Boundary terms in a cluster bound for the spinless model with two repulsions on the square lattice with diagonal bonds at n = 5/6

Spinless fermions move on an infinite two-dimensional lattice. The bond vectors, in the lattice basis, are of three types:
  α (sides): (1,0), (0,1), with t = 1, V = 3
  β (diagonals): (1,1), (1,−1), with t = 0.5, V = 1.5
  γ (farther pairs): (2,0), (0,2), with t = 0, V = 0.75
Each site has twelve bonds.

  H = Σ_bonds [−t T_ij + V n_i n_j],

with T_ij = c†_i c_j + h.c. and n_i = c†_i c_i. There are n = 5/6 fermions per site, and e is the ground-state energy per site.

Take the cluster 01 02 10 11 12 13 21 22, with sites numbered 1 to 8 in that order. Sites are named by position, so 10 is the site at (1,0). Which equalities between the means of equivalent operators raise its lower bound on e most, starting from equal weights?

Bounds are rounded outwards (lower ones down, upper ones up). Gaps and percentages come from the printed numbers.

Averaging a ground state over the lattice's symmetries keeps its energy and gives equivalent terms equal means. So if a cluster operator h has the same total coefficient, for each type of term, as one cell of H − μ Σ n_i, then e − (5/6)μ = ⟨h⟩, which is at least the lowest level λ of h over all sectors of particle number. Each bound has its own best μ, and a cluster's means refer to a mixture of the lowest states of h with the right density. The cluster has the bonds α 12 14 25 34 45 47 56 58 78, β 13 15 24 26 37 48 57 68, γ 17 28 35 46. Equal weights give
  h = −(2/9)(T_12 + T_14 + T_25 + T_34 + T_45 + T_47 + T_56 + T_58 + T_78) − 0.125(T_13 + T_15 + T_24 + T_26 + T_37 + T_48 + T_57 + T_68) + (2/3)(n_1 n_2 + n_1 n_4 + n_2 n_5 + n_3 n_4 + n_4 n_5 + n_4 n_7 + n_5 n_6 + n_5 n_8 + n_7 n_8) + 0.375(n_1 n_3 + n_1 n_5 + n_1 n_7 + n_2 n_4 + n_2 n_6 + n_2 n_8 + n_3 n_5 + n_3 n_7 + n_4 n_6 + n_4 n_8 + n_5 n_7 + n_6 n_8) − μ[0.125(n_1 + n_2 + n_3 + n_4 + n_5 + n_6 + n_7 + n_8)],
and e ≥ 5.4176 at μ ≈ 24.86. The largest sector has 70 states. Some of the means that should agree are (uncertified)
  T_12 −0.013, T_14 0.146, T_34 0.121, T_45 0.687;
  n_1 n_2 0.976, n_1 n_4 0.353, n_3 n_4 0.358, n_4 n_5 0.012;
  T_13 −0.014, T_15 0.002;
  n_1 n_3 0.982, n_1 n_5 0.360;
  n_1 n_7 0.976, n_3 n_5 0.360;
  n_1 0.988, n_3 0.994, n_4 0.363.

Upper bounds come from trial states. Uncorrelated sites, filled at random, have energy 175/24. A Hartree–Fock state in a quadrupled cell (densities that differ by up to 0.25 on equivalent sites) gives e ≤ 6.8304. Separate strips holding 11/15 of the bonds, in matrix-product states of bond dimension 120, give e ≤ 6.8265. A gap is the distance from a lower bound to 6.8265, relative to the energy 175/24 − 6.8265 ≈ 0.4652 gained over the uncorrelated sites.

If operators F and G are equivalent in the lattice, a multiple of F − G may be added to h, and the best one forces ⟨F⟩ = ⟨G⟩. Below, operators are averaged over the permutations generated by (1 2)(3 6)(4 5)(7 8) and (1 7)(2 8). For the five types of operator whose means disagree most, among simple ones on up to three orbitals, imposing just the most violated relation gives
  n_1 n_2 − n_4 n_5, with mean 0.964: e ≥ 6.2315;
  T_45 − T_12, with mean 0.700: e ≥ 5.5304;
  n_1 T_45 − n_4 T_12, with mean 0.684: e ≥ 5.5286;
  n_3 − n_4, with mean 0.631: e ≥ 6.4577;
  n_1 n_3 − n_1 n_5, with mean 0.622: e ≥ 6.4497.
Each step below makes such trials and keeps the best, reoptimizing all coefficients. An arrow is a translation, and ~ another symmetry.
step | F | G | their sites | ⟨F⟩, ⟨G⟩ before | both after | lower bound | its rise as a share of the starting gap
1 | n_3 | n_4 | 10 → 11 | 0.994, 0.363 | 0.671 | 6.4577 | 74%
2 | n_1 n_7 | n_3 n_5 | 01 21 ~ 10 12 | 0.992, 0.391 | 0.668 | 6.6342 | 13%
3 | n_4 T_13 | n_1 T_24 | 11 01 10 ~ 01 02 11 | 0.174, −0.218 | 0.151 | 6.6630 | 2.0%
4 | T_34 | T_14 | 10 11 ~ 01 11 | 0.264, −0.019 | 0.196 | 6.6685 | 0.4%
5 | n_1 T_25 | n_1 T_45 | 01 02 12 ~ 01 11 12 | 0.196, −0.020 | 0.133 | 6.6911 | 1.6%
6 | n_1 T_46 | n_1 T_28 | 01 11 13 ~ 01 02 22 | −0.124, −0.260 | −0.144 | 6.6925 | 0.1%
7 | n_1 T_38 | n_3 T_18 | 01 10 22 ~ 10 01 22 | −0.029, −0.091 | −0.038 | 6.6956 | 0.2%
8 | n_1 n_2 | n_4 n_5 | 01 02 → 11 12 | 0.677, 0.657 | 0.667 | 6.6979 | 0.2%
9 | n_1 T_26 | n_3 T_24 | 01 02 13 ~ 10 02 11 | 0.091, 0.068 | 0.091 | 6.6995 | 0.1%
10 | n_1 T_56 | n_3 T_12 | 01 12 13 ~ 10 01 02 | 0.130, 0.079 | 0.091 | 6.7011 | 0.1%
11 | n_1 T_56 | n_1 T_58 | 01 12 13 ~ 01 12 22 | 0.091, 0.073 | 0.144 | 6.7022 | 0.1%
12 | T_18 | T_16 | 01 22 ~ 01 13 | −0.016, −0.030 | −0.023 | 6.7029 | 0.05%
13 | T_17 | T_35 | 01 21 ~ 10 12 | −0.147, −0.154 | −0.147 | 6.7039 | 0.1%
14 | n_1 T_47 | n_4 T_56 | 01 11 21 ~ 11 12 13 | 0.140, 0.133 | 0.128 | 6.7044 | 0.04%
15 | n_3 T_15 | n_1 T_37 | 10 01 12 ~ 01 10 21 | 0.070, 0.065 | 0.007 | 6.7050 | 0.04%

Steps 3, 5, 6, 7, 9, 10, 11, 12, 13, 14 and 15 bring in operators that h did not contain. Rounded to three decimals, the final certificate, at μ = 21.651, adds to h
  2.172(n_3 − n_4) + 0.179(n_1 n_7 − n_3 n_5) + 0.465(n_4 T_13 − n_1 T_24) + 0.311(T_34 − T_14) + 0.185(n_1 T_25 − n_1 T_45) + 0.414(n_1 T_46 − n_1 T_28) + 0.077(n_1 T_38 − n_3 T_18) + 0.188(n_1 n_2 − n_4 n_5) + 0.231(n_1 T_26 − n_3 T_24) + 0.04(n_1 T_56 − n_3 T_12) + 0.224(n_1 T_56 − n_1 T_58) − 0.016(T_18 − T_16) + 0.304(T_17 − T_35) + 0.177(n_1 T_47 − n_4 T_56) + 0.223(n_3 T_15 − n_1 T_37).
With 0, 1, 2, … fermions the lowest levels are about 0.00, −4.29, −7.45, −9.49, −10.73, −11.19, −11.338, −11.338, −11.15. The proved minimum gives e ≥ −11.3382 + 21.651 × 5/6 = 6.7043. A separate certificate, not shown, has less rounded coefficients, and its own minimum over all particle numbers gives 6.7050.

Optimizing the weights of H's terms imposes 11 relations and gives 6.6975. Whole families add to that:
family | more relations | lower bound | share of that gap closed
+ n_k T_ij | 25 | 6.7066 | 7.1%
+ T_ij | 2 | 6.6988 | 1.0%
+ n_i n_j | 1 | 6.6978 | 0.2%
+ n_k n_i n_j | 8 | 6.6978 | 0.2%
+ the families on up to two orbitals together | 3 | 6.6988 | 1.0%
+ the families on up to three orbitals together | 36 | 6.7069 | 7.3%
The single families' largest mismatches at the optimized weights are n_1 T_46 −0.103 against n_1 T_28 −0.246; T_35 −0.110 against T_17 −0.247; n_1 n_6 0.712 against n_1 n_8 0.698; n_1 n_2 n_3 0.547 against n_1 n_4 n_8 0.533.
The last row took 0.2 s from a warm start, and the 15 chosen relations reach 99.9% of its gain over their starting point.

The gap 0.1196 of the best bound splits among the terms of H by the difference of their uncertified means:
term | coefficient per site | mean in the bound | in the best trial state | part of the gap
T_ij on α bonds | −2 | 0.1505 | 0.1707 | −0.040
n_i n_j on α bonds | 6 | 0.6667 | 0.6708 | 0.025
T_ij on β bonds | −1 | 0.0205 | −0.0627 | 0.083
n_i n_j on β bonds | 3 | 0.6674 | 0.6845 | 0.051
n_i n_j on γ bonds | 1.5 | 0.6840 | 0.6847 | 0.001

Result: 6.7069 ≤ e ≤ 6.8265, a gap of 26%. The lower bound comes from adding the families on up to three orbitals together, by a separate certificate that is not shown.